Barta's rule for the spin-1/2 XXZ model on the complete graph of five sites

The bonds ⟨ij⟩ are 1–2, 1–3, 1–4, 1–5, 2–3, 2–4, 2–5, 3–4, 3–5, 4–5. H = Σ J [SᵢˣSⱼˣ + SᵢʸSⱼʸ + Δ SᵢᶻSⱼᶻ], in the sector whose total Sᶻ is N below its maximum. Does Barta's rule, that E₀ ≥ min Hψ/ψ for positive ψ, apply to the lowest level E₀ of the sector named? Enclose that level.
  (a) N = 2; J = 4; Δ = 1; even under the site swap (1 2)(3 4) and even under the site swap (1 3)(2 4)
  (b) N = 2; J = 4; Δ = 1/2; even under the site swap (1 2)(3 4) and even under the site swap (1 3)(2 4)
  (c) N = 2; J = 4; Δ = 3; even under the site swap (1 2)(3 4) and even under the site swap (1 3)(2 4)
  (d) N = 2; J = 4; Δ = 0; even under the site swap (1 2)(3 4) and even under the site swap (1 3)(2 4)

(a) The amplitudes (with their weights) are ψ₁ on ↓↓↑↑↑ (2), ψ₂ on ↓↑↓↑↑ (2), ψ₃ on ↓↑↑↓↑ (2), ψ₄ on ↓↑↑↑↓ (4). The weight w counts the configurations that share an amplitude, up to a sign. H is symmetric for the squared norm Σ wψ², and ⟨H⟩ = Σ wψ(Hψ)/Σ wψ². Now
  (Hψ)₁ = −2ψ₁ + 4ψ₂ + 4ψ₃ + 4ψ₄
  (Hψ)₂ = 4ψ₁ − 2ψ₂ + 4ψ₃ + 4ψ₄
  (Hψ)₃ = 4ψ₁ + 4ψ₂ − 2ψ₃ + 4ψ₄
  (Hψ)₄ = 2ψ₁ + 2ψ₂ + 2ψ₃ + 4ψ₄
The rule needs every off-diagonal element of H to be negative or zero. Around ψ₂ → ψ₁ → ψ₃ → ψ₂ the elements are 4, 4, 4. An odd number are positive, and changing the signs of amplitudes keeps the elements' product. So they cannot all be made negative, and the rule does not apply.

For an upper bound, ψ = (1, −1, 0, 0) has Hψ = (−6, 6, 0, 0) and ⟨H⟩ = (−12 − 12)/(2 + 2) = −6. Yet (1, 1, 1, 1) goes to (10, 10, 10, 10), from which the rule would give the false E₀ ≥ 10.

Making every off-diagonal element negative can only lower E₀, as replacing ψ by |ψ| shows, and then the rule holds. That matrix maps (5, 5, 5, 2) to (−58, −58, −58, −22), so E₀ ≥ −58/5 = −11.6. Completing squares keeps the signs:
  ⟨ψ|H + 6|ψ⟩ = 8(ψ₁ + ψ₂ + ψ₃ + ψ₄)² + 32ψ₄² ≥ 0,
so E₀ ≥ −6. The bounds meet, so E₀ = −6.

(b) Now
  (Hψ)₁ = −ψ₁ + 4ψ₂ + 4ψ₃ + 4ψ₄
  (Hψ)₂ = 4ψ₁ − ψ₂ + 4ψ₃ + 4ψ₄
  (Hψ)₃ = 4ψ₁ + 4ψ₂ − ψ₃ + 4ψ₄
  (Hψ)₄ = 2ψ₁ + 2ψ₂ + 2ψ₃ + 5ψ₄
Around ψ₂ → ψ₁ → ψ₃ → ψ₂ the elements are 4, 4, 4, so again the rule does not apply.

For an upper bound, ψ = (1, −1, 0, 0) has Hψ = (−5, 5, 0, 0) and ⟨H⟩ = (−10 − 10)/(2 + 2) = −5. Yet (1, 1, 1, 1) goes to (11, 11, 11, 11), from which the rule would give the false E₀ ≥ 11.

With its off-diagonal elements made negative, H maps (5, 5, 5, 2) to (−53, −53, −53, −20), so E₀ ≥ −53/5 = −10.6. Better,
  ⟨ψ|H + 5|ψ⟩ = 8(ψ₁ + ψ₂ + ψ₃ + ψ₄)² + 32ψ₄² ≥ 0,
so E₀ ≥ −5. The bounds meet, so E₀ = −5.

(c) Now
  (Hψ)₁ = −6ψ₁ + 4ψ₂ + 4ψ₃ + 4ψ₄
  (Hψ)₂ = 4ψ₁ − 6ψ₂ + 4ψ₃ + 4ψ₄
  (Hψ)₃ = 4ψ₁ + 4ψ₂ − 6ψ₃ + 4ψ₄
  (Hψ)₄ = 2ψ₁ + 2ψ₂ + 2ψ₃
Around ψ₂ → ψ₁ → ψ₃ → ψ₂ the elements are 4, 4, 4, so again the rule does not apply.

For an upper bound, ψ = (−1, 1, 0, 0) has Hψ = (10, −10, 0, 0) and ⟨H⟩ = (−20 − 20)/(2 + 2) = −10. Yet (1, 1, 1, 1) goes to (6, 6, 6, 6), from which the rule would give the false E₀ ≥ 6.

With its off-diagonal elements made negative, H maps (5, 5, 5, 2) to (−78, −78, −78, −30), so E₀ ≥ −78/5 = −15.6. Better,
  ⟨ψ|H + 10|ψ⟩ = 8(ψ₁ + ψ₂ + ψ₃ + ψ₄)² + 32ψ₄² ≥ 0,
so E₀ ≥ −10. The bounds meet, so E₀ = −10.

(d) Now
  (Hψ)₁ = 4ψ₂ + 4ψ₃ + 4ψ₄
  (Hψ)₂ = 4ψ₁ + 4ψ₃ + 4ψ₄
  (Hψ)₃ = 4ψ₁ + 4ψ₂ + 4ψ₄
  (Hψ)₄ = 2ψ₁ + 2ψ₂ + 2ψ₃ + 6ψ₄
Around ψ₂ → ψ₁ → ψ₃ → ψ₂ the elements are 4, 4, 4, so again the rule does not apply.

For an upper bound, ψ = (1, 0, −1, 0) has Hψ = (−4, 0, 4, 0) and ⟨H⟩ = (−8 − 8)/(2 + 2) = −4. Yet (1, 1, 1, 1) goes to (12, 12, 12, 12), from which the rule would give the false E₀ ≥ 12.

With its off-diagonal elements made negative, H maps (5, 5, 5, 2) to (−48, −48, −48, −18), so E₀ ≥ −48/5 = −9.6. Better,
  ⟨ψ|H + 4|ψ⟩ = 8(ψ₁ + ψ₂ + ψ₃ + ψ₄)² + 32ψ₄² ≥ 0,
so E₀ ≥ −4. The bounds meet, so E₀ = −4.